Sturmian bounds for HeH₅⁶⁺ as a piece of the body-centred cubic lattice

Nuclei 1–6, of charges 1, 1, 1, 1, 1, 2, are fixed at (0,0,1), (0,2,1), (1,1,0), (1,1,2), (2,0,1) and (2,2,1), in units of 1.2/√3. An electron in ℝ³, at distances r₁, …, r₆ from them, has H = −½Δ − 1/r₁ − … − 1/r₅ − 2/r₆ in atomic units. We enclose its ground energy E.

Bounds are rounded outwards (lower ones down, upper ones up), and the ratios Mv/v up for E's lower bound and down for its upper one. Gaps and percentages of −E come from the printed bounds.

The point group C₂v makes the sites within {2,5} and {3,4} equivalent. The table gives the distances Rᵢⱼ, the potential of the other charges Zⱼ, and ⟨H⟩ (rounded up) in each nucleus's own 1s orbital. Distances, overlaps and matrices are shown rounded, but used unrounded.
site | to 1 | to 2 | to 3 | to 4 | to 5 | to 6 | Σ Zⱼ/Rᵢⱼ | 1s energy
1 | 0 | 1.39 | 1.2 | 1.2 | 1.39 | 1.96 | 4.13 | −4.02
2 | 1.39 | 0 | 1.2 | 1.2 | 1.96 | 1.39 | 4.34 | −4.15
3 | 1.2 | 1.2 | 0 | 1.39 | 1.2 | 1.2 | 4.89 | −4.44
6 | 1.96 | 1.39 | 1.2 | 1.2 | 1.39 | 0 | 3.62 | −5.55
Site 6 gives E ≤ −5.55, and merging all 7 units of charge gives E ≥ −24.5.

In the inner product of −½Δ + k²/2, k/rᵢ = Σₙ Pᵢₙ/n, where Pᵢₙ projects on the n² Sturmians of shell n about site i (hydrogen orbitals, all with exponent k). So H ≥ −k²/2 exactly when K = Σ ZᵢPᵢₙ/n is at most k (Birman–Schwinger). Past shell N, replacing 1/n by 1/(N+1) raises K and gives a lower bound on E, while replacing it by 0 gives an upper bound. As Σₙ Pᵢₙ = 1, either leaves a finite matrix.

For N = 1, K ≤ 3.5 + ½Σ ZᵢPᵢ₁, and that sum's nonzero eigenvalues are those of Mᵢⱼ = S(Rᵢⱼ)Zⱼ, with the overlap S(R) = (1+kR)e^(−kR). For a positive v, the top one lies between the least and greatest (Mv)ᵢ/vᵢ (Collatz–Wielandt). At k = 4.6, S(1.2) = 0.026, S(1.39) = 0.013 and S(1.96) = 0.0012. Here are M, with its columns summed over equivalent sites, and a v:
M | 1 | 2,5 | 3,4 | 6 | v | Mv/v
1 | 1 | 0.025 | 0.052 | 0.002 | 1 | 1.080
2 | 0.013 | 1.001 | 0.052 | 0.025 | 1 | 1.092
3 | 0.026 | 0.052 | 1.013 | 0.052 | 1 | 1.144
6 | 0.001 | 0.025 | 0.052 | 2 | 1 | 2.079
So K ≤ 3.5 + 2.079/2 ≤ 4.6, and E ≥ −10.58.
For the upper bound, K ≥ Σ ZᵢPᵢ₁. At k = 2.35, S(1.2) = 0.228, S(1.39) = 0.164 and S(1.96) = 0.056. Here are M, with its columns summed over equivalent sites, and a v:
M | 1 | 2,5 | 3,4 | 6 | v | Mv/v
1 | 1 | 0.328 | 0.455 | 0.112 | 2 | 2.795
2 | 0.164 | 1.056 | 0.455 | 0.328 | 3 | 2.537
3 | 0.228 | 0.455 | 1.164 | 0.455 | 4 | 2.416
6 | 0.056 | 0.328 | 0.455 | 2 | 7 | 2.416
So K reaches 2.416 ≥ 2.35, and E ≤ −2.76125.

More shells, with k tuned, give these bounds in interval arithmetic. Only functions invariant under C₂v are needed, as the ground state is positive.
N | functions | tail 7/(N+1) | lower | upper | gap/(−E) | time
1 | 4 | 7/2 | −10.2 | −2.8 | 122% | 20 ms
2 | 14 | 7/3 | −6.97 | −4.47 | 41% | 20 ms
3 | 34 | 7/4 | −6.29 | −5.61 | 11% | 20 ms
4 | 66 | 7/5 | −6.17 | −5.96 | 3.5% | 20 ms
6 | 180 | 1 | −6.107 | −6.039 | 1.1% | 50 ms
8 | 380 | 7/9 | −6.093 | −6.060 | 0.54% | 0.2 s
12 | 1134 | 7/13 | −6.085 | −6.073 | 0.20% | 2.3 s
14 | 1736 | 7/15 | −6.0832 | −6.0761 | 0.12% | 5.0 s
From N = 8 to 14 the gap falls like N^−2.7. The upper bound passes site 6's −5.55 by N = 3. An uncertified Ritz calculation in 303 Gaussians gives −6.0803.

A cut only misprices the weight beyond it. Here, uncertified, are the N = 14 trial state's weights ⟨Pᵢₙ⟩ in percent, the Gaussians' ⟨1/rᵢ⟩ = −∂E/∂Zᵢ, and the same derivative of the N = 2 lower bound.
site | n=1 | 2 | 3 | 4 | 5 | n>5 | ⟨1/rᵢ⟩ | at N=2
1 | 4.1 | 16.3 | 32.0 | 27.0 | 9.8 | 10.8 | 0.738 | 1.12
2 | 7.9 | 26.5 | 39.1 | 18.6 | 2.6 | 5.3 | 0.898 | 1.17
3 | 16.6 | 37.0 | 33.0 | 7.6 | 1.8 | 4.0 | 1.10 | 1.25
6 | 46.7 | 30.8 | 17.7 | 4.0 | 0.2 | 0.6 | 1.56 | 3.17
So ⟨−½Δ⟩ ≈ −6.080 + 0.738 + 2×0.898 + 2×1.10 + 2×1.56 ≈ 1.8. Cutting only some sites from 8 shells to 2 drops the lower bound from −6.093 to −6.278 for {2,5} (3.0% of −E), −6.254 for {1} (2.6%), −6.206 for {3,4} (1.9%) and −6.119 for {6} (0.43%).

Taking one nucleus away, with the others fixed, releases its repulsion less the rise in E:
removed | N | new E | repulsion lost | net energy released
1 | 12 | [−5.3993, −5.3895] | [4.1306, 4.1307] | [3.436, 3.454]
2 | 10 | [−5.254, −5.235] | [4.3420, 4.3421] | [3.493, 3.520]
3 | 10 | [−5.094, −5.074] | [4.8883, 4.8884] | [3.879, 3.907]
6 | 12 | [−4.0265, −4.0241] | [7.2407, 7.2408] | [5.1816, 5.1912]
Losing nucleus 6 provably releases most among these.